Order of two Bloch levels at Γ in a simple cubic lattice with space group Pa3̄

A particle in the infinite continuum has H = −∇² + V, with

V = 1.5 C₁ + 2.5 C₂
C₁ = cos(2x + y) − cos(2x − y) + cyclic
C₂ = cos 3x cos y cos z + cyclic

Lengths are in units of a/2π and energies of (2πħ/a)²/2m, for a cube of side a. Reciprocal vectors G = (h, j, l) have integer entries, and |G|² = h² + j² + l².

At Bloch vector k = (0, 0, 0), sector A is even under (x, y, z) → (x, −y + π, z + π) and (x + π, −y + π, −z), and odd under (−x + π, y + π, z). Sector B is even under (x + π, y, −z + π), and odd under (−x + π, y + π, z) and (x, −y + π, z + π). Bound their lowest levels, E_A and E_B, and Δ = E_B − E_A. “+ cyclic” adds the two images, under x → y → z → x, of all the terms before it in its sum.

Bounds and percentage ranges are rounded outwards (lower limits down, upper ones up). Percentages, and bounds on Δ for this V, come from the printed numbers.

Term by term V ≥ −(1.5×6 + 2.5×3) = −16.5, and subdividing the cell proves V ≥ v = −9.49.

Sector A has symmetrized waves of kinetic energy 1, 2, 3, …, of which 22 are needed.

function | kinetic energy t | mean square
f₁ = sin y | 1 | 1/2
f₂ = cos y sin z | 2 | 1/4
f₃ = sin x cos y cos z | 3 | 1/8
f₄ = sin 2x | 4 | 1/2
f₅ = cos x sin 2z | 5 | 1/4
f₆ = sin y cos 2z | 5 | 1/4
f₇ = cos x sin 2y cos z | 6 | 1/8
f₈ = sin x sin y sin 2z | 6 | 1/8
f₉ = sin 2x cos 2y | 8 | 1/4
f₁₀ = sin 2x sin 2y sin z | 9 | 1/8
f₁₁ = sin 3y | 9 | 1/2
f₁₂ = cos 3y sin z | 10 | 1/4
f₁₃ = sin x cos y cos 3z | 11 | 1/8
f₁₄ = cos 3x sin 2z | 13 | 1/4
f₁₅ = sin 3y cos 2z | 13 | 1/4
f₁₆ = cos 3x sin 2y cos z | 14 | 1/8
f₁₇ = cos x sin 2y cos 3z | 14 | 1/8
f₁₈ = cos 3x cos 2y sin 2z | 17 | 1/8
f₁₉ = cos x sin 4z | 17 | 1/4
f₂₀ = cos x sin 4y cos z | 18 | 1/8
f₂₁ = cos x cos 4y sin 2z | 21 | 1/8
f₂₂ = cos x cos 2y sin 4z | 21 | 1/8

C₁f₁ = −f₂ − f₄ − 2 f₈ + f₉ + f₁₂
C₂f₁ = −(1/2) f₇ + (1/2) f₁₆ + (1/2) f₁₇ + (1/2) f₂₀
Vf₁ = −1.5 f₂ − 1.5 f₄ − 1.25 f₇ − 3 f₈ + 1.5 f₉ + 1.5 f₁₂ + 1.25 f₁₆ + 1.25 f₁₇ + 1.25 f₂₀
C₁f₂ = −(1/2) f₁ − f₃ + (1/2) f₆ − f₁₀ − (1/2) f₁₁ + f₁₃ + (1/2) f₁₅
C₂f₂ = −(1/4) f₅ + (1/4) f₁₄ + (1/4) f₁₈ + (1/4) f₁₉ + (1/4) f₂₁ + (1/4) f₂₂
Vf₂ = −0.75 f₁ − 1.5 f₃ − 0.625 f₅ + 0.75 f₆ − 1.5 f₁₀ − 0.75 f₁₁ + 1.5 f₁₃ + 0.625 f₁₄ + 0.75 f₁₅ + 0.625 f₁₈ + 0.625 f₁₉ + 0.625 f₂₁ + 0.625 f₂₂

So f₁ has energy θ = 1, and squared couplings (after normalization) w₂ = 1.5²/2 = 1.125, w₄ = 1.5² = 2.25, w₇ = 1.25²/4 = 0.390625, w₈ = 3²/4 = 2.25, w₉ = 1.5²/2 = 1.125, w₁₂ = 1.5²/2 = 1.125, w₁₆ = 1.25²/4 = 0.390625, w₁₇ = 1.25²/4 = 0.390625 and w₂₀ = 1.25²/4 = 0.390625. Orthogonal to f₁ and f₂, H ≥ t + v ≥ 3 − 9.49 = −6.49. So E = −6.65 is a lower bound if the Schur complement of H − E on f₁ and f₂ is nonnegative. Each other function lowers that by at most the product of its couplings over t + v − E, which leaves 1/2 × [[a, b], [b, c]], with
a = 7.65 − 2.25/1.16 − 2.640625/3.16 − 1.125/5.16 − 1.125/7.16 − 0.78125/11.16 − 0.390625/15.16 ≥ 4.403
c = 4.325 − 0.5625/0.16 − 0.4765625/2.16 − 1.125/6.16 − 0.5625/8.16 − 0.4765625/10.16 − (75/256)/14.16 − 0.1953125/18.16 ≥ 0.258
b = −0.75
As a > 0 and ac ≥ b², E_A ≥ −6.65. From above, f₁ + u f₂ has energy (1 − 1.5 u + u²)/(1 + 0.5 u²), and u = 0.9 gives E_A ≤ 0.33.

Sector B starts at t = 1, 2, 2, …, of which 22 are needed.

function | t | mean square
g₁ = cos y | 1 | 1/2
g₂ = sin y sin z | 2 | 1/4
g₃ = sin x sin y cos z | 3 | 1/8
g₄ = sin 2x sin z | 5 | 1/4
g₅ = cos y cos 2z | 5 | 1/4
g₆ = cos x cos 2y cos z | 6 | 1/8
g₇ = sin x cos y sin 2z | 6 | 1/8
g₈ = sin 2x sin 2y | 8 | 1/4
g₉ = sin 2x cos 2y sin z | 9 | 1/8
g₁₀ = cos x sin 2y sin 2z | 9 | 1/8
g₁₁ = cos 3y | 9 | 1/2
g₁₂ = cos 3x cos z | 10 | 1/4
g₁₃ = cos x cos 3z | 10 | 1/4
g₁₄ = sin 3y sin z | 10 | 1/4
g₁₅ = sin x sin y cos 3z | 11 | 1/8
g₁₆ = cos 3y cos 2z | 13 | 1/4
g₁₇ = cos 3x cos 2y cos z | 14 | 1/8
g₁₈ = cos x cos 2y cos 3z | 14 | 1/8
g₁₉ = cos 3x sin 2y sin 2z | 17 | 1/8
g₂₀ = cos x cos 4y cos z | 18 | 1/8
g₂₁ = cos x sin 4y sin 2z | 21 | 1/8
g₂₂ = cos x sin 2y sin 4z | 21 | 1/8

C₁g₁ = −g₂ − 2 g₇ − g₈ − g₁₄
C₂g₁ = (1/2) g₆ + (1/2) g₁₂ + (1/2) g₁₃ + (1/2) g₁₇ + (1/2) g₁₈ + (1/2) g₂₀
Vg₁ = −1.5 g₂ + 1.25 g₆ − 3 g₇ − 1.5 g₈ + 1.25 g₁₂ + 1.25 g₁₃ − 1.5 g₁₄ + 1.25 g₁₇ + 1.25 g₁₈ + 1.25 g₂₀
C₁g₂ = −(1/2) g₁ − g₃ − g₄ + (1/2) g₅ + g₉ + (1/2) g₁₁ + g₁₅ − (1/2) g₁₆
C₂g₂ = −(1/2) g₁₀ + (1/4) g₁₉ + (1/4) g₂₁ + (1/4) g₂₂
Vg₂ = −0.75 g₁ − 1.5 g₃ − 1.5 g₄ + 0.75 g₅ + 1.5 g₉ − 1.25 g₁₀ + 0.75 g₁₁ + 1.5 g₁₅ − 0.75 g₁₆ + 0.625 g₁₉ + 0.625 g₂₁ + 0.625 g₂₂

Here θ = 1, and w₂ = 1.5²/2 = 1.125, w₆ = 1.25²/4 = 0.390625, w₇ = 3²/4 = 2.25, w₈ = 1.5²/2 = 1.125, w₁₂ = 1.25²/2 = 0.78125, w₁₃ = 1.25²/2 = 0.78125, w₁₄ = 1.5²/2 = 1.125, w₁₇ = 1.25²/4 = 0.390625, w₁₈ = 1.25²/4 = 0.390625 and w₂₀ = 1.25²/4 = 0.390625. Keeping g₁ and g₂, with E = −7.5 below 2 − 9.49:
a = 8.5 − 2.640625/4.01 − 1.125/6.01 − 2.6875/8.01 − 0.78125/12.01 − 0.390625/16.01 ≥ 7.229
c = 4.75 − 0.5625/1.01 − 1.40625/3.01 − 1.515625/7.01 − 0.5625/9.01 − 0.28125/11.01 − (25/256)/15.01 − 0.1953125/19.01 ≥ 3.404
b = −0.75
As a > 0 and ac ≥ b², E_B ≥ −7.5. From above, g₁ + u g₂ has energy (1 − 1.5 u + u²)/(1 + 0.5 u²), and u = 0.9 gives E_B ≤ 0.33.

So far −7.83 ≤ Δ ≤ 6.98, which leaves the order open. Now let P project on a sector's n functions of least kinetic energy, listed above or not. Ritz's upper bound ignores the rest. Schur's lower bound keeps the couplings to them, but lowers V to −9.49 among them. Aronszajn's lowers W = V + 9.49 ≥ 0 to WP(PWP)⁻¹PW, and also bounds the second level, which Temple's inequality needs.

sector | n | Ritz (upper) | Schur | Aronszajn | Temple | (upper − best lower)/splitting | time
A | 1 | 1.00 | −7.67 | −7.51 | no bound | 1.4×10⁴% | 5 ms
A | 3 | 0.20 | −6.02 | −5.62 | no bound | 9862% | 5 ms
A | 7 | −0.33 | −4.73 | −3.98 | no bound | 6185% | 6 ms
A | 16 | −1.02 | −2.27 | −2.01 | −6.59 | 1678% | 8 ms
A | 38 | −1.43 | −1.56 | −1.55 | −2.02 | 203% | 14 ms
A | 86 | −1.5031 | −1.5116 | −1.5110 | −1.5791 | 13% | 34 ms
A | 193 | −1.509540 | −1.509642 | −1.509639 | −1.511282 | 0.17% | 0.1 s
B | 1 | 1.00 | −7.65 | −7.51 | no bound | 1.4×10⁴% | 5 ms
B | 3 | 0.33 | −6.86 | −6.52 | no bound | 1.2×10⁴% | 5 ms
B | 7 | −0.15 | −4.69 | −3.95 | no bound | 6439% | 5 ms
B | 19 | −1.16 | −1.85 | −1.72 | −4.67 | 949% | 8 ms
B | 43 | −1.388 | −1.485 | −1.475 | −2.137 | 147% | 14 ms
B | 100 | −1.4475 | −1.4514 | −1.4512 | −1.5078 | 6.3% | 41 ms
B | 224 | −1.450555 | −1.450599 | −1.450598 | −1.451780 | 0.073% | 0.2 s

Hence 0.058942 ≤ Δ ≤ 0.059084, and A is lower. The table's percentages take the splitting as 0.059013.

First-order perturbation theory gives Δ = 0, missing the splitting. Second order gives 1 − 1.125/1 − 2.25/3 − 2.640625/5 − 1.125/7 − 1.125/9 − 0.78125/13 − 0.390625/17 ≈ −1.7719 for A, which is provably too low, by 443% to 446% of |Δ|. For B it gives 1 − 1.125/1 − 2.640625/5 − 1.125/7 − 2.6875/9 − 0.78125/13 − 0.390625/17 ≈ −1.1955, which is provably too high, by 431% to 433% of |Δ|.

With λV in place of V, the two unrounded second-order sums predict Δ ≈ 0.5764 λ².

λ | predicted | certified Δ
−1 | 0.576 | [0.0590, 0.0591]
0.25 | 0.0360 | [0.0322, 0.0323]
0.5 | 0.144 | [0.0814, 0.0815]
1 | 0.576 | [0.0589, 0.0591]
2 | 2.31 | [0.0085, 0.0107]
4 | 9.22 | [−0.032, 0.032]